Ground-state conditions that use the Hamiltonian: 8 electrons in 6 orbitals of formic anhydride with its C2–O3–C4–O5 dihedral at 120°

Formic anhydride (C₂H₂O₃, SMILES O=COC=O, with its heavy atoms numbered from the left), turned about its O3–C4 bond so that the dihedral C2–O3–C4–O5 is 120° (from 0°). Bond lengths in Å: O3–C4 1.36; C4–O5 1.18. We keep 8 electrons in 6 localized RHF/6-31G* orbitals, and freeze the other 30. Filled in the mean field: 1 = σ(O3–C4), 2 = sp(O3), 3 = p(O3), 4 = π(C4–O5). Empty: 5 = π*(C4–O5), 6 = σ*(O3–C4).

H = Σ h_pq E_pq + ½ Σ (pq|rs)(E_pq E_rs − δ_qr E_ps), where E_pq = a_p†a_q + b_p†b_q, and a and b annihilate up and down electrons. Our bounds are for this finite model, defined by these rounded integrals, with h_pq = h_qp, (pq|rs) = (qp|rs) = (rs|pq) and all others zero. Repulsion integrals under 8 were replaced by their mean field. All energies are in millihartree.
h11 = −5032, h22 = −4618, h33 = −4340, h44 = −2862, h55 = −2801, h66 = −3497, h12 = −284, h13 = −21, h14 = −9, h15 = −9, h16 = −544, h23 = −16, h24 = −65, h25 = 190, h26 = −90, h34 = 45, h35 = −134, h45 = −265, h56 = 3
(11|11) = 864, (11|22) = 604, (11|33) = 637, (11|44) = 340, (11|55) = 438, (11|66) = 705, (22|22) = 866, (22|33) = 677, (22|44) = 249, (22|55) = 316, (22|66) = 521, (33|33) = 718, (33|44) = 255, (33|55) = 320, (33|66) = 528, (44|44) = 603, (44|55) = 529, (44|66) = 403, (55|55) = 558, (55|66) = 490, (66|66) = 668
(12|12) = 39, (13|13) = 59, (15|15) = 15, (16|16) = 170, (23|23) = 72, (25|25) = 20, (26|26) = 31, (35|35) = 10, (36|36) = 23, (45|45) = 152, (46|46) = 11, (56|56) = 30
(11|12) = 22, (11|16) = 101, (11|24) = 13, (11|25) = −23, (11|26) = 42, (11|34) = −8, (11|35) = 20, (11|45) = 88, (22|12) = 40, (22|16) = 157, (22|23) = 9, (22|25) = −86, (22|35) = 45, (22|45) = 47, (22|56) = −11, (33|12) = 21, (33|16) = 153, (33|23) = 8, (33|25) = −52, (33|35) = 47, (33|45) = 49, (44|13) = 8, (44|16) = −63, (44|24) = −9, (44|25) = 32, (44|26) = 19, (44|35) = −23, (44|45) = −95, (55|16) = −75, (55|25) = 27, (55|26) = 27, (55|35) = −21, (55|45) = 9, (66|12) = 12, (66|16) = 18, (66|24) = 11, (66|25) = −8, (66|26) = 36, (66|34) = −8, (66|45) = 79
(12|16) = 19, (12|25) = −9, (12|26) = 23, (12|56) = −15, (13|23) = 33, (13|36) = 28, (13|56) = 11, (14|15) = 8, (14|56) = −11, (15|46) = −10, (15|56) = −18, (16|25) = −37, (16|26) = −8, (16|35) = 28, (16|45) = −22, (23|25) = 8, (23|36) = 14, (24|45) = 17, (25|35) = −10, (26|45) = 9, (34|45) = −12, (46|56) = 14

We want to raise a lower bound on the energy E of the lowest singlet by using that it is an eigenstate, and not just any state. The variational 2-RDM (two-electron reduced density matrix) lower bound, or bootstrap, is a semidefinite program. Its unknowns are the one- and two-body moments (expectation values), and it minimizes ⟨H⟩ under conditions that the true state meets. The moments that it finds, the minimizer, need not be those of any state. They can be taken real, and averaged over spin rotations. They obey the sum rules ⟨N⟩ = 8, ⟨E_pq N⟩ = 8⟨E_pq⟩ and ⟨S²⟩ = 0, with ⟨b_p†a_q S₊⟩ = 0 since S₊ = Σ a_p†b_p annihilates a singlet. The usual conditions are ⟨O†O⟩ ≥ 0 for every O that removes two electrons (the P condition), adds two (Q) or moves one (G), and each splits into a singlet and a triplet block by the spin of O. We first tried the removal, attachment and spin-flip conditions below on top of P, Q and G, with thresholds just under the exact ones, but together they closed under 1% of the gap. So, to give them more to do, we start with P alone. At each step we try further conditions, going on to larger ones, up to a limit, if none gains much. We shortlist them by their results, and from that list keep the cheapest that gains at least two thirds as much as the best.

For orbital 1, say, α1 = a1†a1, β1 = b1†b1, α1′ = 1 − α1, n1 = E11, m1 = 2 − n1, S1 is its spin, and z1, s1 and d1 project on zero, single and double occupation. A configuration lists the number of electrons in each orbital. The upper bound comes from a trial state, here the lowest singlet eigenvector, at −19989.149. Its main configurations, with their weights rounded down, are 222200 96.1%, 222020 2.7%, 022202 0.47%, 222110 0.18%, 112211 0.10%, 121211 0.07%. Numbers are computed in floating point unless they are called proved. Proved bounds are rounded outwards. Unproved energies and gains can be off by 1 in their last digit, as we round them so that they add up. Working uses the printed numbers, an expectation value given without working uses the unrounded moments, and a 0 may be a small number rounded.

Erdahl's T1 condition is ⟨O†O + OO†⟩ ≥ 0 for any sum O of products of three annihilators. The three-body terms cancel.
If O takes the state into sectors whose energies are all at least E + Δ, then ⟨O†[H, O]⟩ ≥ Δ⟨O†O⟩. With O a combination of single annihilators (removal) or creators (attachment), this is a matrix condition on the two-body moments, as in the extended Koopmans theorem. For spin flips, O is a combination of the a_p†b_q, and we add the same inequality for O†, which cancels the three-body terms.

We need proved thresholds Δ. The trial state proves E ≤ −19989.149, and P, Q, G and all of T1 prove these bounds on the neighbouring sectors, all rounded outwards.
Removing an electron gives a doublet, at least −19464.024. So removal energies are at least −19464.024 − (−19989.149) ≥ 525.
Adding an electron gives a doublet, at least −19760.695. So attachment energies are at least −19760.695 − (−19989.149) ≥ 228.
Flipping a spin gives a triplet, at least −19722.304. So spin-flip energies are at least −19722.304 − (−19989.149) ≥ 266.

Step 1. P alone gives −24699.220, which leaves a gap of 4710.071. We show a few of the moments, rounded, in units of 10⁻³. We mostly pick ones that differ a lot from the trial state's, or that a test below depends on.
moment | meaning | trial state | minimizer
m3 | holes in p(O3) | 1 | 1990
z3 | p(O3) empty | 0 | 991
z4 | π(C4–O5) empty | 28 | −2635
m1m4 | holes in σ(O3–C4) times holes in π(C4–O5) | 1 | 7255
S1·S4 | spin correlation of σ(O3–C4) and π(C4–O5) | 0 | −1655
E61 | an electron from σ(O3–C4) to σ*(O3–C4) | −6 | 885
E54m3 | an electron from π(C4–O5) to π*(C4–O5), times holes in p(O3) | 0 | −2229
Against the trial state, the minimizer changes the terms of H that move no electrons by −1526.86. Among the others, it saves most on moving an electron from σ(O3–C4) to σ*(O3–C4) (−1746.37), then an electron from σ(O3–C4) to sp(O3) (−967.53), then an electron from π(C4–O5) to π*(C4–O5) (−571.21).

The largest Δ at which each condition holds in the trial state is 558 for removal, 231 for attachment and 268 for spin flips, and in the minimizer 841, −788 and 0. That leaves out the eigenvectors of the right-hand side's matrix with eigenvalues under 0.0001.

At each step we search separately for broken removal, attachment and spin-flip inequalities, and reserve up to two numbered tests for them in this step, and up to one in each later step, even if other kinds of test promise more. To find the other numbered tests, we scan thousands of simple inequalities at the minimizer, and pick a few that it breaks, favouring short ones with a large estimated gain.

(1) This tests the energy of flipping a spin in π(C4–O5), with O = a4†b4. We write out the commutator's largest terms, with the moments as plain numbers, and add the others last.
⟨[O†, [H, O]]⟩ = ⟨88 E54m1 + 49 E54m3 − 95 E54m4 − 79 E54n6 + 22 E61E45 + 22 E61E54 + (68/3) E52m4 + …⟩ = 88(2.9247) + 49(−2.2288) − 95(−1.1063) − 79(−0.6253) + 22(−1.8709) + 22(−1.7212) + (68/3)(0.6384) + 3.2 ≈ 241.3
⟨O†O + OO†⟩ = ⟨m4 − 2 z4⟩ = 3.6345
With Δ = 266, ⟨[O†, [H, O]]⟩ − Δ⟨O†O + OO†⟩ = 241.3 − 266(3.6345) ≈ −725.48, which is impossible. The trial state gives 0.84.

(2) This tests the energy of adding an electron to p(O3), with O = a3†.
⟨O†[H, O]⟩ = ⟨−718 z3 − 307.5 m3 − 320.5 m2m3 − 127.5 m3m4 − 303.75 m1m3 + 153 E61m3 + 258.25 m3n6 + …⟩ = −718(0.9908) − 307.5(1.99) − 320.5(1.5648) − 127.5(−3.2406) − 303.75(−0.9417) + 153(1.7654) + 258.25(0.6425) + (−7.07) ≈ −696.66
⟨O†O⟩ = ⟨½ m3⟩ = 0.995
With Δ = 228, ⟨O†[H, O]⟩ − Δ⟨O†O⟩ = −696.66 − 228(0.995) = −923.52, which is impossible. The trial state gives 0.74.

(3) X = m1 − 2 m4 − 2 takes integer values, so X² ≥ X.
⟨X⟩ = ⟨m1 − 2 m4 − 2⟩ = −468 − 2(−1636) − 2000 = 804
⟨X²⟩ = ⟨4 − 3 m1 + 12 m4 + 2 z1 + 8 z4 − 4 m1m4⟩ = 4000 − 3(−468) + 12(−1636) + 2(−1464) + 8(−2635) − 4(7255) = −67256
⟨½X(X − 1)⟩ = ½(−67256) − ½(804) = −34030, which is impossible. The trial state gives 3497.

T2 is like T1, but for products of a creator followed by two annihilators. Three sets in braces give the orbitals for each of O's three factors. Doublet or quartet limits O to that spin. We can ask that a few orbitals have a positive reduced density matrix, with only the electron numbers and spins that the other orbitals can complete. Its higher moments are new unknowns, shared with any other condition on those orbitals.
A condition's cost is its number of Lagrange multipliers: one for an equation or inequality, and r(r + 1)/2 for each spin block with r rows, which makes 2034 for P, Q and G. Its least eigenvalue is that of its matrix at the current minimizer, in the moments' units, with a row for each distinct product of operators. Its gain is the rise in the bound when we add it and solve again. A density matrix has a row for each allowed state. Higher moments are chosen to make the least eigenvalue as large as possible, even where kept conditions share them.
To search for good orbitals for a type of condition, we estimate the gains of many choices, solve with up to three of the most promising, and list the best. Other candidates may just take the orbitals of a numbered test. In all we solve with 15 conditions, and list 12. From a long list like this one we also drop some at random, but never the best of all.
condition | cost | least eigenvalue | gain
(2) alone | 1 | – | 485.374
(1) alone | 1 | – | 721.943
density matrix of {1,4} | 15 | −1629 | 1334.078
removal energies ≥ 525 | 21 | – | 0.000
attachment energies ≥ 228 | 21 | – | 966.900
(3) for every choice of orbitals | 30 | – | 1362.453
doublet T2 on {2,4}†{1,4}{1,4} | 36 | −5944 | 1547.447
triplet Q | 120 | −1000 | 2943.260
singlet Q | 231 | −2992 | 3781.404
singlet G | 666 | −11977 | 4690.883
triplet G | 666 | −5988 | 4081.671
spin-flip energies ≥ 266 | 666 | – | 1889.280
We keep singlet Q, and the gap falls to 928.667.

Step 2.
moment | meaning | trial state | minimizer
m1m2 | holes in σ(O3–C4) times holes in sp(O3) | 1 | 1571
S1·S2 | spin correlation of σ(O3–C4) and sp(O3) | 0 | 371
S3·S4 | spin correlation of p(O3) and π(C4–O5) | 0 | 365
E61 | an electron from σ(O3–C4) to σ*(O3–C4) | −6 | −17
E31m2 | an electron from σ(O3–C4) to p(O3), times holes in sp(O3) | 0 | −1718

(4) This tests the energy of flipping a spin in σ(O3–C4), sp(O3) and p(O3), with O = −a1†b2 + 4 a3†b2.
⟨[O†, [H, O]]⟩ = ⟨1479.25 m2m3 + (2318/3) E31m2 + 1514 m3 − (3107/6) E62E21 + (2713/6) E61m2 + (6259/3) S2·S3 + 334 m1m2 + …⟩ = 1479.25(−0.9499) + (2318/3)(−1.718) + 1514(0.6309) − (3107/6)(1.5992) + (2713/6)(1.6523) + (6259/3)(−0.2531) + 334(1.5709) + 1873.94 ≈ 12.17
⟨O†O + OO†⟩ = ⟨½ m1 + (17/2) m2 + 8 m3 − ½ m1m2 − 8 m2m3 + ⅔ S1·S2 + (32/3) S2·S3 + 4 E31 − (16/3) E31m2 + (8/3) E32E21⟩ = 15.4327
With Δ = 266, ⟨[O†, [H, O]]⟩ − Δ⟨O†O + OO†⟩ = 12.17 − 266(15.4327) ≈ −4092.93, which is impossible. The trial state gives 51.02.

(5) An orbital that is empty or doubly occupied acts as a spin ½ (Anderson's pseudospin), which adding a pair flips. W = ¼[(n1 − 1)(n2 − 1) + (E12² + E21²)] is a product of the pseudospins of σ(O3–C4) and sp(O3). It is ¼ or −¾ if neither is singly occupied, and otherwise 0. So W ≤ ¼(1 − s2).
⟨¼(1 − s2) − W⟩ = ⟨¼ m1 + ½ z2 − ¼ m1m2 − ½ E21²⟩ = ¼(143) + ½(8) − ¼(1571) − ½(17) = −361.5, which is impossible. The trial state gives 1.9.

The stability condition is ⟨[O†, [H, O]]⟩ ≥ 0 for every combination O of the E_pq, which keeps N and S and so can't lower the energy.
We solve with 14 conditions, and list 11.
condition | cost | least eigenvalue | gain
(4) alone | 1 | – | 44.635
removal energies ≥ 525 | 21 | – | 7.892
attachment energies ≥ 228 | 21 | – | 1.572
(5) for every choice of orbitals | 30 | – | 33.731
T2 on {2,4}†{1}{1,4,5} | 65 | −1997 | 196.001
doublet T2 on {1}†{2,5}{2,3,4} | 66 | −2323 | 268.793
triplet Q | 120 | −811 | 901.313
singlet G | 666 | −2530 | 922.381
stability condition | 666 | – | 0.000
triplet G | 666 | −832 | 755.474
spin-flip energies ≥ 266 | 666 | – | 624.832
The last addition has cut the gain of attachment energies ≥ 228 from 966.900 to 1.572. We keep triplet Q, and the gap falls to 27.354.

Step 3. The unit is now 10⁻⁴.
moment | meaning | trial state | minimizer
d6 | σ*(O3–C4) doubly occupied | 56 | 198
m1n5 | holes in σ(O3–C4) times electrons in π*(C4–O5) | 33 | 526
n5n6 | electrons in π*(C4–O5) times electrons in σ*(O3–C4) | 34 | 516
E53 | an electron from p(O3) to π*(C4–O5) | −146 | −811
E61² | a pair from σ(O3–C4) to σ*(O3–C4) | −1394 | −2468
With K = n5 + n6 electrons excited, ⟨K(K − 1)⟩/⟨K⟩ would be 1 for double excitations alone. It is 0.99 in the trial state and 2.07 in the minimizer, whose excitations come in larger bunches.

(6) This tests the energy of adding an electron to p(O3), π(C4–O5) and π*(C4–O5), with O = 3 a3† − a4† + a5†.
⟨O†[H, O]⟩ = ⟨211 − 290 E61E53 − 177 E54² + 449 m4n5 − 778.5 m4 − 2775.75 m1m3 − 3146 m3 + …⟩ = 211 − 290(−0.2234) − 177(−0.3331) + 449(0.0971) − 778.5(0.0494) − 2775.75(0.0134) − 3146(0.0113) + 21.5 ≈ 288.64
⟨O†O⟩ = ⟨1 + (9/2) m3 + ½ m4 − ½ n5 + 3 E43 − 3 E53 + E54⟩ = 1.3494
With Δ = 228, ⟨O†[H, O]⟩ − Δ⟨O†O⟩ = 288.64 − 228(1.3494) ≈ −19.02, which is impossible. The trial state gives 9.4. Mixing in 19.02/28.42 ≈ 67% of the trial state would repair it, so alone it can close at most that much of the gap.

(7) X = β4′ + β6 − α6 takes integer values, so X(X − 1) ≥ 0.
⟨½X(X − 1)⟩ = ⟨α6 − β4′α6 + β4′β6 − α6β6⟩ = 144 − 107 + 73 − 198 = −88, which is impossible. The trial state gives 12.6.

We solve with 11 conditions, and list 9.
condition | cost | least eigenvalue | gain
(6) alone | 1 | – | 0.106
doublet T2 on {6}†{6}{2,4} | 10 | −137 | 1.560
density matrix of {4,6} | 15 | −39 | 1.643
attachment energies ≥ 228 | 21 | – | 0.266
removal energies ≥ 525 | 21 | – | 0.000
T2 on {4,5}†{4}{1,6} | 46 | −192 | 3.742
spin-flip energies ≥ 266 | 666 | – | 0.000
singlet G | 666 | −954 | 25.093
triplet G | 666 | −107 | 3.909
We keep singlet G, and the gap falls to 2.261.

Step 4.
moment | meaning | trial state | minimizer
m1m4 | holes in σ(O3–C4) times holes in π(C4–O5) | 12 | 153
m4n6 | holes in π(C4–O5) times electrons in σ*(O3–C4) | 14 | 187
S4·S6 | spin correlation of π(C4–O5) and σ*(O3–C4) | 1 | 18
E61² | a pair from σ(O3–C4) to σ*(O3–C4) | −1394 | −1567
E51E64 | electrons from σ(O3–C4) to π*(C4–O5) and from π(C4–O5) to σ*(O3–C4) | 163 | 929
Against the trial state, the minimizer changes the terms of H that move no electrons by +3.05. Among the others, it saves most on moving a pair from σ(O3–C4) to σ*(O3–C4) (−2.94), then two electrons from σ(O3–C4) and π(C4–O5) to π*(C4–O5) and σ*(O3–C4) (−1.54).
⟨K(K − 1)⟩/⟨K⟩ is 1.42, against 0.99 in the trial state.

(8) This tests the amplitude for moving two electrons from σ(O3–C4) and π(C4–O5) to π*(C4–O5) and σ*(O3–C4) with the T2 operators u = b4†a4a5, v = b1†a1a5 and w = b6†a1a4, writing (u,v) for ⟨u†v + vu†⟩.
(u,u) = ⟨α4β4′α5 + α4′β4α5′⟩ = ⟨α4′ − α4′β4′ − α4′α5 + β4′α5⟩ = 291 − 284 − 291 + 275 = −9, which is already impossible
(v,v) = ⟨α1β1′α5 + α1′β1α5′⟩ = ⟨α1′ − α1′β1′ − α1′α5 + β1′α5⟩ = 72 − 63 − 42 + 46 = 13
(w,w) = ⟨α1α4β6′ + α1′α4′β6⟩ = ⟨1 − α1′ − α4′ − β6 + α1′α4′ + α1′β6 + α4′β6⟩ = 10000 − 72 − 291 − 78 + 38 + 62 + 53 = 9712
(u,v) = ⟨−a1†b4†b1a4⟩ = −1
(u,w) = ⟨a5†b6†b4a1⟩ = 355
(v,w) = ⟨−a5†b6†b1a4⟩ = −246
For O = 20u − 2v − w, (O,O) = 400(−9) + 4(13) + 9712 − 80(−1) − 40(355) + 4(−246) = −8940, which is impossible. The trial state gives 6788. So alone it can close at most 8940/15728 ≈ 57% of the gap.

(9) The spin of σ*(O3–C4) can couple to π(C4–O5) only while that holds one electron, and S4·S6 is −¾ in a singlet and ¼ in a triplet. So S4·S6 ≤ ¼ s4.
⟨¼ s4 − S4·S6⟩ = ¼(13) − 18 = −14.75, which is impossible. The trial state gives 6.1. So alone it can close at most 14.75/20.85 ≈ 71% of the gap.

We solve with 12 conditions, and list 10.
condition | cost | least eigenvalue | gain
(8) alone | 1 | – | 0.422
(9) alone | 1 | – | 0.114
(8) with any coefficients | 6 | −24 | 0.579
doublet T2 on {4,5}†{4}{6} | 10 | −29 | 0.235
removal energies ≥ 525 | 21 | – | 0.000
attachment energies ≥ 228 | 21 | – | 0.000
(9) for every choice of orbitals | 30 | – | 0.139
T2 on {4,6}†{4}{1,5} | 46 | −22 | 0.569
triplet G | 666 | −85 | 1.247
spin-flip energies ≥ 266 | 666 | – | 0.000
We keep triplet G, and the gap falls to 1.014.

Step 5.
moment | meaning | trial state | minimizer
m1m4 | holes in σ(O3–C4) times holes in π(C4–O5) | 12 | 46
n5n6 | electrons in π*(C4–O5) times electrons in σ*(O3–C4) | 34 | 74
E61² | a pair from σ(O3–C4) to σ*(O3–C4) | −1394 | −1441
E41E65 | electrons from σ(O3–C4) to π(C4–O5) and from π*(C4–O5) to σ*(O3–C4) | 103 | 168
E51E64 | electrons from σ(O3–C4) to π*(C4–O5) and from π(C4–O5) to σ*(O3–C4) | 163 | 403

(10) This tests the amplitude for moving two electrons from σ(O3–C4) and π*(C4–O5) to π(C4–O5) and σ*(O3–C4) with the T2 operators u = b4†a4a5, v = b4†a1a6 and w = b1†a4a6.
(u,u) = ⟨α4β4′α5 + α4′β4α5′⟩ = ⟨α4′ − α4′β4′ − α4′α5 + β4′α5⟩ = 296 − 282 − 296 + 286 = 4
(v,v) = ⟨α1β4′α6 + α1′β4α6′⟩ = ⟨α1′ − α1′β4′ − α1′α6 + β4′α6⟩ = 66 − 12 − 66 + 12 = 0
(w,w) = ⟨β1′α4α6 + β1α4′α6′⟩ = ⟨α4′ − β1′α4′ + β1′α6 − α4′α6⟩ = 296 − 12 + 58 − 13 = 329
(u,v) = ⟨a1†a6†a5a4⟩ = 0
(u,w) = ⟨−a6†b4†b1a5⟩ = −44
(v,w) = ⟨−a4†b4†b1a1⟩ = −29
For O = 6u + 5v + w, (O,O) = 36(4) + 25(0) + 329 + 60(0) + 12(−44) + 10(−29) = −345, which is impossible. The trial state gives 144. So alone it can close at most 345/489 ≈ 71% of the gap.

Braces limit O to some orbitals.
We solve with 24 conditions, and list 12.
condition | cost | least eigenvalue | gain
(10) alone | 1 | – | 0.190
(8) with any coefficients | 6 | −0.46 | 0.001
(10) with any coefficients | 6 | −6.3 | 0.213
attachment energies ≥ 228 | 21 | – | 0.000
removal energies ≥ 525 | 21 | – | 0.000
doublet T2 on {1,6}†{4,5}{4,5} | 36 | −6.8 | 0.164
T1 on {1,2,6} | 37 | −0.58 | 0.003
T2 on {1,2,6}†{5}{4,5} | 51 | −5.5 | 0.114
doublet T2 on {1,4,6}†{5}{1,4,5} | 120 | −7.5 | 0.169
T1 on {1,4,5,6} | 220 | −10 | 0.268
T2 on {1,6}†{4,5}{2,3,4,5} | 355 | −11 | 0.458
spin-flip energies ≥ 266 | 666 | – | 0.000
We keep T2 on {1,6}†{4,5}{2,3,4,5}, and the gap falls to 0.556.

How much does the threshold matter? The least spin-flip energy, from the sectors' lowest eigenvalues, is 267.6. We impose the spin-flip condition with several thresholds, valid or not.
Δ | bound at the start | with our other additions
216 | −22907.263 | −19989.705
266 | −22809.940 | −19989.705
272 | −22793.247 | −19986.852
297 | −22717.807 | over 100 above the trial state
367 | −22397.523 | over 100 above the trial state
From Δ = 272 on, a result lies above the trial state's −19989.149. So a threshold that is only guessed can give a false bound.

T2′ extends T2 by letting each of its two squares add its own single annihilators, on any of the same orbitals, to O.
Our five additions cost 2038. Leaving out each addition in turn would lose 3.264, 0.381, 14.670, 0.238 and 0.458. For comparison, P, Q and G leave 1.014 alone, or 0.004 with all of T2′.

For the conditions that we kept, the Lagrange multipliers write H as a constant plus terms with nonnegative expectation values (a sum-of-squares certificate, too long to print). Rounding them and the trial state, checking in exact arithmetic and rounding the result outwards proves −19989.706 ≤ E ≤ −19989.149.
Evaluating the certificate in the trial state shows where the remaining gap is, rounded so as to add up: 0.029 in P, 0.140 in singlet Q, 0.052 in triplet Q, 0.180 in singlet G, 0.044 in triplet G and 0.111 in T2 on {1,6}†{4,5}{2,3,4,5}.